Rydberg blockade on a 20-site fragment of the face-centred cubic lattice, at detuning Δ = 2

Among 20 atoms, the blockaded pairs are 1–2, 1–4, 1–6, 2–4, 2–6, 2–8, 3–5, 3–7, 4–6, 4–10, 4–12, 4–13, 5–7, 5–11, 5–13, 6–8, 6–12, 6–14, 9–10, 9–15, 9–17, 10–12, 10–13, 10–15, 10–17, 11–13, 11–16, 11–18, 12–14, 12–17, 12–19, 14–19, 15–17, 15–20, 16–18, 17–19, 17–20. No such pair may be doubly excited. In units of half the Rabi frequency, H = −Σ σˣᵢ − Δk on the allowed configurations, where k counts excited atoms and Δ = 2. Bound the lowest energy E₀.

Bounds, including those on Hψ/ψ, ⟨k⟩ and the cliques' levels, are rounded outwards (lower ones down, upper ones up). Widths come from the printed bounds.

Keeping the blockade only inside the cliques {1,2,4,6}, {3,5,7}, {8}, {9,10,15,17}, {11,16,18}, {12,14,19}, {13}, {20} enlarges the space, which can only lower the energy. Each clique is then a superatom whose drive grows as √size, with lowest level −(2 + √(4 + 4×4))/2 > −3.237, −(2 + √(4 + 4×3))/2 = −3 and −(2 + √(4 + 4×1))/2 > −2.415, so E₀ ≥ −2×3.237 − 3×3 − 3×2.415 = −22.719.

Off-diagonal elements are ≤ 0, so E₀ ≥ min Hψ/ψ for any ψ > 0 (Barta). The N(k) configurations with k excitations leave at most F(k) atoms free to be excited. Take ψ = 1.17ᵏ. Then Hψ/ψ (last column) is lowest for an excited set that leaves the most free:
k | N | such a set | its free atoms | F | −k/1.17 − 2k − 1.17F ≥
0 | 1 | {} | {1…20} | 20 | −23.4
1 | 20 | {3} | {1,2,4,6,8…20} | 17 | −22.75
2 | 153 | {1,8} | {3,5,7,9…20} | 15 | −23.26
3 | 577 | {1,3,8} | {9…20} | 12 | −22.61
4 | 1150 | {1,8,9,20} | {3,5,7,11,12,13,14,16,18,19} | 10 | −23.12
5 | 1214 | {1,3,8,9,20} | {11,12,13,14,16,18,19} | 7 | −22.47
6 | 645 | {1,3,8,9,13,20} | {12,14,16,18,19} | 5 | −22.98
7 | 152 | {1,3,8,9,13,16,20} | {12,14,19} | 3 | −23.5
8 | 12 | {1,3,8,9,12,13,16,20} | {} | 0 | −22.84
So this ψ gives E₀ ≥ −23.50. From above, ψ = 2ᵏ weights the rows by N×4ᵏ, mostly k = 4 (3.9%), k = 5 (16.6%), k = 6 (35.2%), k = 7 (33.2%) and k = 8 (10.5%). The unrounded weights give ⟨k⟩ ≥ 6.281, so E₀ ≤ −(2 + 2/2)⟨k⟩ ≤ −18.84.

Now let ψ be any function of k. Barta gives E₀ ≥ −23.03 if every ratio r(k) = ψ(k+1)/ψ(k) has F(k)r(k) ≤ 23.03 − 2k − k/r(k−1). Rounding each down:
  r(0) = 23.03/20 → 1.1515
  r(1) = (23.03 − 2 − 1/1.1515)/17 → 1.1859
  r(2) = (23.03 − 4 − 2/1.1859)/15 → 1.1562
  r(3) = (23.03 − 6 − 3/1.1562)/12 → 1.2029
  r(4) = (23.03 − 8 − 4/1.2029)/10 → 1.1704
  r(5) = (23.03 − 10 − 5/1.1704)/7 → 1.2511
  r(6) = (23.03 − 12 − 6/1.2511)/5 → 1.2468
  r(7) = (23.03 − 14 − 7/1.2468)/3 → 1.1385
and finally 23.03 − 16 − 8/1.1385 ≈ 0.0032 ≥ 0. This is a tridiagonal eigenproblem with squared off-diagonals (k+1)F(k) = 20, 34, 45, 48, 50, 42, 35, 24. Rayleigh's upper bound replaces F(k) by its mean (k+1)N(k+1)/N(k), giving 20, 2²×153/20 ≈ 30.6, 3²×577/153 ≈ 33.9, 4²×1150/577 ≈ 31.9, 5²×1214/1150 ≈ 26.4, 6²×645/1214 ≈ 19.1, 7²×152/645 ≈ 11.5, 8²×12/152 ≈ 5.05.

Or each excited atom brings its own factor:
atoms | neighbours | factor | true occupation ≈
3, 7, 16, 18 | 3: {5,7} | 1.32 | 0.39
8, 20 | 8: {2,6} | 1.96 | 0.84
1, 9 | 1: {2,4,6} | 1.89 | 0.84
14, 19 | 14: {6,12,19} | 1 | 0.26
2, 15 | 2: {1,4,6,8} | 0.33 | 0.003
5, 11 | 5: {3,7,11,13} | 0.51 | 0.004
13 | 13: {4,5,10,11} | 1.79 | 0.82
4, 10 | 4: {1,2,6,10,12,13} | 0.53 | 0.003
6, 17 | 6: {1,2,4,8,12,14} | 0.33 | 0.001
12 | 12: {4,6,10,14,17,19} | 1 | 0.24
Of the 3924 configurations, none is worse than the first of these three:
  none excited, all free: −2×1.89 − 4×0.33 − 4×1.32 − 2×0.53 − 2×0.51 − 2×1.96 − 3×1 − 1.79 ≥ −21.170
  {1,8} excited, {3,5,7,9…20} free: −4 − 1/1.89 − 1/1.96 − 4×1.32 − 2×0.51 − 1.89 − 0.53 − 3×1 − 1.79 − 2×0.33 − 1.96 ≥ −21.170
  {1,8,14} excited, {3,5,7,9,10,11,13,15,16,17,18,20} free: −6 − 1/1.89 − 1/1.96 − 1/1 − 4×1.32 − 2×0.51 − 1.89 − 0.53 − 1.79 − 2×0.33 − 1.96 ≥ −21.170
So E₀ ≥ −21.170, against −23.50 with one factor.

Barta's and Rayleigh's bounds, each optimized separately, with parameters counted after symmetry and widths relative to the 4.5949 that driving provably gains below −16:
  ψ(k), from the two tridiagonal eigenvalues (8 parameters): [−23.0294, −18.9595], 89%
  a factor per excited atom (10 parameters): [−21.1556, −20.5907], 12%
  × a function of k (17 parameters, 0.1 s): [−20.9549, −20.5913], 7.9%
  × a factor per free atom (24 parameters, 0.4 s): [−20.6313, −20.5948], 0.79%
  × second-neighbour pair factors (42 parameters, 0.4 s): [−20.6131, −20.5948], 0.40%
  eigenvector (all 3924 configurations): [−20.5950, −20.5949]

Elsewhere ψ(k) gives [−4.35, −4.06] at Δ = −4, [−12.51, −10.08] at Δ = 0 and [−161.19, −160.25] at Δ = 20. For large Δ the ends approach −8Δ − 24/Δ and −8Δ − 5.05/Δ.